Ground-state phase diagram of the hard-core lattice gas on the rectangular lattice

The infinite rectangular lattice consists of the integer points (x, y), with metric R² = x² + 2y². Each site has an occupation n = 0 or 1, and H = Σ V nᵢnⱼ − Σ μ nᵢ, counting each pair once, with couplings labelled by symmetry class. No two particles may form a pair of class 1, 2, 3 or 4.

class | R² | example | pairs per site
1 | 1 | (0,0) to (1,0) | 1
2 | 2 | (0,0) to (0,1) | 1
3 | 3 | (0,0) to (1,1) | 2
4 | 4 | (0,0) to (2,0) | 1
5 | 6 | (0,0) to (2,1) | 2
6 | 8 | (0,0) to (0,2) | 1
7 | 9 | (0,0) to (1,2) | 2

Bound the ground-state energy per site, E₀, for all real V₅, V₆, V₇ and μ.

With spatial averages θ = ⟨n⟩ and P = ⟨nᵢnⱼ⟩, the energy per site is E = −μθ + 2V₅P₅ + V₆P₆ + 2V₇P₇. An inequality that holds in every state of a small cluster can be averaged over all the cluster's symmetry images. That makes it a linear constraint on these moments in any configuration, periodic or not. Below, a, b, c, … are the values on a cluster's sites, in order, and brackets give the classes of their pairs.

On the triangle a (0,0), b (2,1), c (0,2) [ab, bc in class 5; ac in 6], the integer N = a−b+c has ⟨N⟩ = θ and ⟨N²⟩ = 3θ − 4P₅ + 2P₆, so N(N−1) ≥ 0 gives L₁ = θ − 2P₅ + P₆ ≥ 0.
On the 4-site cluster a (−1,0), b (0,0), c (1,0), d (0,2) [ab, ac, bc excluded; bd in 6; ad, cd in 7], N = a+b+c−d has ⟨N⟩ = 2θ and ⟨N²⟩ = 4θ − 2P₆ − 4P₇, so N(N−1) ≥ 0 gives L₂ = θ − P₆ − 2P₇ ≥ 0.
On a (0,0), b (1,0), c (2,0), d (0,1), e (1,1), f (2,1), g (1,2) [ab, ac, ad, ae, bc, bd, be, bf, ce, cf, de, df, dg, ef, eg, fg excluded; af, cd in 5; bg in 6; ag, cg in 7], N = a+b+c+d+e+f+g has ⟨N⟩ = 7θ and ⟨N²⟩ = 7θ + 4P₅ + 2P₆ + 4P₇, so (N−1)(N−2) ≥ 0 gives L₃ = 1 − 7θ + 2P₅ + P₆ + 2P₇ ≥ 0.
On a (0,−1), b (1,−1), c (−1,0), d (0,0), e (1,0), f (2,0), g (−1,1), k (0,1), l (1,1), m (2,1), o (0,2), p (1,2), add these lines, whose means follow the arrows:
  −(a + b + c + f + g + m + o + p) − 2(d + e + k + l) → −16θ
  af + bc + cl + dm + eg + fk + gp + mo → 8P₅
  ak + bl + do + ep → 4P₆
  ag + al + bk + bm + co + dp + eo + fp → 8P₇
Over 67 allowed states the least sum is −2, so L₄ = 1 − 8θ + 4P₅ + 2P₆ + 4P₇ ≥ 0.

These, with the obvious P₅ ≥ 0, P₆ ≥ 0 and P₇ ≥ 0, enclose a polytope with 7 vertices. As E is linear, its least value at a vertex bounds E₀ from below.

vertex | k with Lₖ = 0 | θ | P₅ | P₆ | P₇ | E
I | 1, 2 | 0 | 0 | 0 | 0 | 0
II | 1, 2, 3 | 1/4 | 1/4 | 1/4 | 0 | (2V₅ + V₆ − μ)/4
III | 1, 2, 3 | 1/5 | 1/10 | 0 | 1/10 | (V₅ + V₇ − μ)/5
IV | 1, 3, 4 | 1/6 | 1/12 | 0 | 0 | (V₅ − μ)/6
V | 2, 3, 4 | 1/6 | 0 | 1/6 | 0 | (V₆ − μ)/6
VI | 2, 3, 4 | 1/6 | 0 | 0 | 1/12 | (V₇ − μ)/6
VII | 4 | 1/8 | 0 | 0 | 0 | −μ/8

Periodic structures realize these:
I: the empty lattice.
II: particles only where x + 2y ≡ 0 mod 4 (4-site cell).
III: particles only where 2x − y ≡ 0 mod 5 (5-site cell).
IV: particles only where x − 2y ≡ 0 mod 6 (6-site cell).
V: particles only where 2x + 3y ≡ 0 mod 6 (6-site cell).
VI: particles only where 2x − y ≡ 0 mod 6 (6-site cell).
VII: particles only at (0,0), with periods (2,2), (2,−2) (8-site cell).

As all 7 are realized, the bound is always exact. A realized vertex is a ground state wherever no adjacent vertex (in brackets) is lower, for example:
V: μ ≥ V₆ (I), 6V₅ + V₆ ≥ μ (II), V₅ ≥ V₆ (IV), V₇ ≥ V₆ (VI), μ ≥ 4V₆ (VII).
VI: μ ≥ V₇ (I), 6V₅ + V₇ ≥ μ (III), V₅ ≥ V₇ (IV), V₆ ≥ V₇ (V), μ ≥ 4V₇ (VII).
VII: μ ≥ 0 (I), 4V₅ ≥ μ (IV), 4V₆ ≥ μ (V), 4V₇ ≥ μ (VI).

The last table starts from the box in which each moment has its own range, and admits the Lₖ by cluster size. It counts the region's vertices and those that a structure realizes. The searches whose results were kept took 0.1 s, with candidate clusters and inequalities already listed.

inequalities | vertices | realized | relative volume
none | 16 | 1 | 22400
up to 3 sites | 14 | 1 | 11200
up to 4 sites | 7 | 1 | 934
up to 7 sites | 7 | 6 | 1.02
up to 12 sites | 7 | 7 | 1.00